A dilute three-dimensional Bose gas with three repulsive steps

Spinless bosons fill space, with ħ = mass = 1 and a pair potential v(r) that is 100 up to r = 0.2, 36 up to r = 0.4, 4 up to r = 1 and 0 beyond. We bound the ground-state energy per particle, e, in the thermodynamic limit, at the densities n = 0.0005, n = 2×10⁻⁸, n = 10⁻¹⁰ and n = 10⁻¹⁴.

Bounds on e are rounded outwards (lower ones down, upper ones up), and the gaps between them come from the printed numbers. Each k² is rounded down.

Solve ∇²f = vf outwards, with sinh(κr)/r and cosh(κr)/r, κ = √v: κ = 10 gives f′/f = 5.373 at r = 0.2, κ = 6 gives f′/f = 3.798 at r = 0.4 and κ = 2 gives f′/f = 1.1972 at r = 1. Matching 1 − a/r gives the scattering length a = 1.1972/2.1972 = 0.54488. Energies marked * are in units of the dilute limit, 2πna. The mean field would give e* ≤ 4.014.

Dyson's lemma. If −∇²f + vf = k²f has f > 0 and f′ ≥ 0 up to R, then integrating along rays in the other particles' Voronoi cells gives H ≥ k²X/2, where X counts the particles with a neighbour within R. The others form a packing, so their share is at most √2/(nR³) (Hales), and e ≥ k²(1 − share)/2.

From above, take such an f with f′(b) just above 0, scaled to 1 from b on. Its product over pairs has e = (n/2)∫g(v − ½∇²ln f) (Jackson–Feenberg). The bracket is nonnegative, and as f ≤ 1 the pair distribution obeys g ≤ f²/(1 − h)², with h = n∫(1 − f²). So e ≤ e₂/(1 − h)², where e₂ = (n/2)∫(f′² + vf²).

Quantity | n = 0.0005 | n = 2×10⁻⁸ | n = 10⁻¹⁰ | n = 10⁻¹⁴
na³ | 0.0000809 | 3.24×10⁻⁹ | 1.62×10⁻¹¹ | 1.62×10⁻¹⁵
R | 17 | 530 | 3200 | 70000
k² | 0.000352 | 1.1×10⁻⁸ | 4.99×10⁻¹¹ | 4.76×10⁻¹⁵
packed share | 0.5757 | 0.475 | 0.4316 | 0.412
e* ≥ | 0.0436 | 0.0421 | 0.0414 | 0.0408
b | 6 | 200 | 1000 | 20000
h | 0.02576 | 0.00110 | 0.000137 | 5.48×10⁻⁶
e₂* | 1.12014 | 1.00328 | 1.0007 | 1.0000
e* ≤ | 1.1802 | 1.0055 | 1.0010 | 1.0001

Cells (Lieb–Yngvason). In Neumann cells of side ℓ, keep a share η of the kinetic energy, with gap Δ = ηπ²/(2ℓ²), and turn the rest into UX, with U = (1 − η)k²/2. In the constant state |0⟩ of p particles, let q be the chance that a pair is within R, and q₀ ≤ 1 its value without walls. Then ⟨X⟩ ≥ x = p(q/q₀)(1 − (1 − q₀)^(p−1)), and counting pairs gives ⟨X²⟩/⟨X⟩ ≤ w = min(p, p(p − 1)q[2 + (p − 2)(4q₀ + (p − 3)q)]/x). Since X ≥ X|0⟩⟨0|X/⟨X⟩, the cell's energy Eₚ is at least the smaller root of E² − (Δ + Uw)E + ΔUx, and E₁ = 0. If Eₚ ≥ μp − c up to a p at which Eₚ ≥ μp, superadditivity extends that to all p, and e ≥ μ − c/(nℓ³). The tables show a few p, and their x, w and Eₚ* use unrounded inputs.

n = 0.0005: ℓ = 16, R = 6.6, k² = 0.00664 and η = 0.45 give Δ* = 5.07, U* = 1.07 and q = 0.1759. Take μ* = 0.2705.
p | 2 | 4 | 6
x | 0.3517 | 1.551 | 2.959
w | 2.000 | 4.000 | 6.000
Eₚ* | 0.2745 | 1.007 | 1.625
Eₚ* − μ*p | −0.2665 | −0.075 | 0.002
The worst of all p ≤ 6 is p = 1, so e* ≥ 0.2705 − 0.2705/2.048, which certifies 0.138.

n = 2×10⁻⁸: ℓ = 670, R = 130, k² = 7.49×10⁻⁷ and η = 0.25 give Δ* = 40.1, U* = 4.10 and q = 0.02435. Take μ* = 0.6952.
p | 2 | 5 | 11 | 16
x | 0.04870 | 0.4651 | 2.338 | 4.744
w | 2.000 | 2.632 | 5.561 | 10.03
Eₚ* | 0.1664 | 1.551 | 6.864 | 11.13
Eₚ* − μ*p | −1.224 | −1.925 | −0.7832 | 0.0068
The worst of all p ≤ 16 is p = 5, so e* ≥ 0.6952 − 1.925/6.01526, which certifies 0.375.

n = 10⁻¹⁰: ℓ = 4900, R = 670, k² = 5.44×10⁻⁹ and η = 0.16 give Δ* = 96.1, U* = 6.67 and q = 0.009137. Take μ* = 1.028.
p | 2 | 5 | 11 | 22 | 33
x | 0.01827 | 0.1798 | 0.9579 | 3.798 | 8.206
w | 2.000 | 2.219 | 3.193 | 7.033 | 13.90
Eₚ* | 0.1072 | 1.050 | 5.489 | 19.76 | 33.96
Eₚ* − μ*p | −1.9488 | −4.09 | −5.819 | −2.856 | 0.036
The worst of all p ≤ 33 is p = 11, so e* ≥ 1.028 − 5.819/11.7649, which certifies 0.533.

n = 10⁻¹⁴: ℓ = 150000, R = 12000, k² = 9.46×10⁻¹³ and η = 0.075 give Δ* = 480, U* = 12.8 and q = 0.001957. Take μ* = 1.452.
p | 2 | 16 | 33 | 75 | 117
x | 0.003914 | 0.4627 | 1.999 | 10.05 | 23.53
w | 2.000 | 2.514 | 4.223 | 13.95 | 32.32
Eₚ* | 0.04749 | 5.603 | 24.05 | 113.1 | 212.1
Eₚ* − μ*p | −2.85651 | −17.629 | −23.866 | 4.2 | 42.216
The worst of all p ≤ 117 is p = 33, so e* ≥ 1.452 − 23.866/33.75, which certifies 0.744.

Result | n = 0.0005 | n = 2×10⁻⁸ | n = 10⁻¹⁰ | n = 10⁻¹⁴
e* ≥, cells reoptimized for Temple's Ux(Δ − Uw)/(Δ − Ux) | 0.105 | 0.334 | 0.516 | 0.741
best gap/upper bound | 88% | 63% | 47% | 26%